A trapped atom with Weyl spin–orbit coupling

A spin-½ particle in three continuum dimensions has H = ½p² + ½r² + σ·p + ½σ·L, with Pauli matrices σ and ħ = m = 1. Enclose E, the third level of total angular momentum J = 3/2.

Bounds, including intermediate ones, are rounded outwards (lower ones down, upper ones up). Relative gaps and percentages come from the printed numbers.

The oscillator states (n, ℓ) in this sector have ℓ = 1 or 2, and energy 2n + ℓ + 3/2. On them σ·L = 1 and −3. The term in σ·p joins (n, 1) to (n, 2), with the squared element (n + 5/2), and (n, 2) to (n + 1, 1), with (n + 1). The sector is a chain with energies aᵢ and bonds bᵢ from i to i + 1:
i | n, ℓ | aᵢ | bᵢ²
0 | 0, 1 | 3 | 2.5
1 | 0, 2 | 2 | 1
2 | 1, 1 | 5 | 3.5
3 | 1, 2 | 4 | 2
4 | 2, 1 | 7 | 4.5
5 | 2, 2 | 6 | 3
6 | 3, 1 | 9 | 5.5
7 | 3, 2 | 8 | 4
8 | 4, 1 | 11 | 6.5
9 | 4, 2 | 10 | 5
10 | 5, 1 | 13 | 7.5
11 | 5, 2 | 12 | 6
12 | 6, 1 | 15 | 8.5
13 | 6, 2 | 14 | 7

Cutting the chain gives upper bounds. For lower bounds, Cauchy–Schwarz trades each bond b of the tail for shifts −w and −b²/w of its two sites. If the tail then stays above ε, there are at most as many levels below ε as negative pivots dᵢ = aᵢ − ε − bᵢ²/dᵢ₊₁.

Keep 6 sites, with w alternating between 0.86 and 1.7 from b₅ on. Site 6 becomes 9 − 1.7 − 3/0.86 ≥ 3.81, and site 7 becomes 8 − 0.86 − 5.5/1.7 ≥ 3.90. Every two sites these rise by 0.84 and 1.4. At ε = 3.81:
  d₅ = 2.19 − 0.86 ≈ 1.33
  d₄ = 3.19 − 4.5/1.33 ≈ −0.19346
  d₃ = 0.19 + 2/0.19346 ≈ 10.528
  d₂ = 1.19 − 3.5/10.528 ≈ 0.8576
  d₁ = −1.81 − 1/0.8576 ≈ −2.976
  d₀ = −0.81 + 2.5/2.976 ≈ 0.030
With two negative pivots, E ≥ 3.81. The plain cut at ε = 4.02 has
  d₅ = 1.98
  d₄ = 2.98 − 4.5/1.98 ≈ 0.7073
  d₃ = −0.02 − 2/0.7073 ≈ −2.848
  d₂ = 0.98 + 3.5/2.848 ≈ 2.209
  d₁ = −2.02 − 1/2.209 ≈ −2.4727
  d₀ = −1.02 + 2.5/2.4727 ≈ −0.0090
With three negative pivots, E ≤ 4.02.

Keep 12 sites, with w alternating between 0.59 and 0.89 from b₁₁ on. Site 12 becomes 15 − 0.89 − 6/0.59 ≥ 3.9405084, and site 13 becomes 14 − 0.59 − 8.5/0.89 ≥ 3.8594382. Every two sites these rise by 0.31 and 0.88. At ε = 3.8287890:
  d₁₁ = 8.171211 − 0.59 ≈ 7.581211
  d₁₀ = 9.171211 − 7.5/7.581211 ≈ 8.181923141
  d₉ = 6.171211 − 5/8.181923141 ≈ 5.5601077283
  d₈ = 7.171211 − 6.5/5.5601077283 ≈ 6.0021689027
  d₇ = 4.171211 − 4/6.0021689027 ≈ 3.50478523544
  d₆ = 5.171211 − 5.5/3.50478523544 ≈ 3.60192796822
  d₅ = 2.171211 − 3/3.60192796822 ≈ 1.33832371673
  d₄ = 3.171211 − 4.5/1.33832371673 ≈ −0.1912041943
  d₃ = 0.171211 + 2/0.1912041943 ≈ 10.63123259
  d₂ = 1.171211 − 3.5/10.63123259 ≈ 0.841992354
  d₁ = −1.828789 − 1/0.841992354 ≈ −3.01644824
  d₀ = −0.828789 + 2.5/3.01644824 ≈ 0.00000029
With two negative pivots, E ≥ 3.8287890. The plain cut at ε = 3.8287937 has
  d₁₁ = 8.1712063
  d₁₀ = 9.1712063 − 7.5/8.1712063 ≈ 8.2533492
  d₉ = 6.1712063 − 5/8.2533492 ≈ 5.56539163
  d₈ = 7.1712063 − 6.5/5.56539163 ≈ 6.003274116
  d₇ = 4.1712063 − 4/6.003274116 ≈ 3.504903226
  d₆ = 5.1712063 − 5.5/3.504903226 ≈ 3.601976097
  d₅ = 2.1712063 − 3/3.601976097 ≈ 1.3383301456
  d₄ = 3.1712063 − 4.5/1.3383301456 ≈ −0.1911927424
  d₃ = 0.1712063 + 2/0.1911927424 ≈ 10.63185441
  d₂ = 1.1712063 − 3.5/10.63185441 ≈ 0.8420069087
  d₁ = −1.8287937 − 1/0.8420069087 ≈ −3.016432411
  d₀ = −0.8287937 + 2.5/3.016432411 ≈ −0.000000059
With three negative pivots, E ≤ 3.8287937.

In exact arithmetic, with gaps relative to the oscillator energy 1:
sites | first w | lower | upper | relative gap | seconds
3 | 2.9 | 1.8 | 5.5 | 3.7 | 0.03
4 | 1.2 | 2.9 | 4.2 | 1.3 | 0.03
5 | 3.1 | 3.34 | 4.10 | 0.76 | 0.03
6 | 0.86 | 3.81 | 4.02 | 0.21 | 0.03
8 | 0.67 | 3.828 | 3.849 | 0.021 | 0.04
10 | 0.62 | 3.82878 | 3.82926 | 4.8e-4 | 0.04
12 | 0.59 | 3.8287890 | 3.8287937 | 4.7e-6 | 0.04
15 | 0.82 | 3.8287891209 | 3.8287891226 | 1.7e-9 | 0.04

The eigenstate's weights on sites 0 to 11 are about 0.2195, 0.0603, 0.0851, 0.0026, 0.1441, 0.3620, 0.0837, 0.0375, 0.0042, 8.8e-4, 6.5e-5 and 8.5e-6 (uncertified). Second-order perturbation theory from site 3 gives 4 − 3.5/1 − 2/3 ≈ −0.167, which is below the best lower bound by 400% of 1.

The lowest level at four values of J:
J | without σ·p | lower | upper
1/2 | 1.5 | 0.06804 | 0.06805
3/2 | 2 | 0.63197 | 0.63198
5/2 | 2.5 | 1.18276 | 1.18277
7/2 | 3 | 1.72262 | 1.72263
Of these, J = 1/2 is the lowest.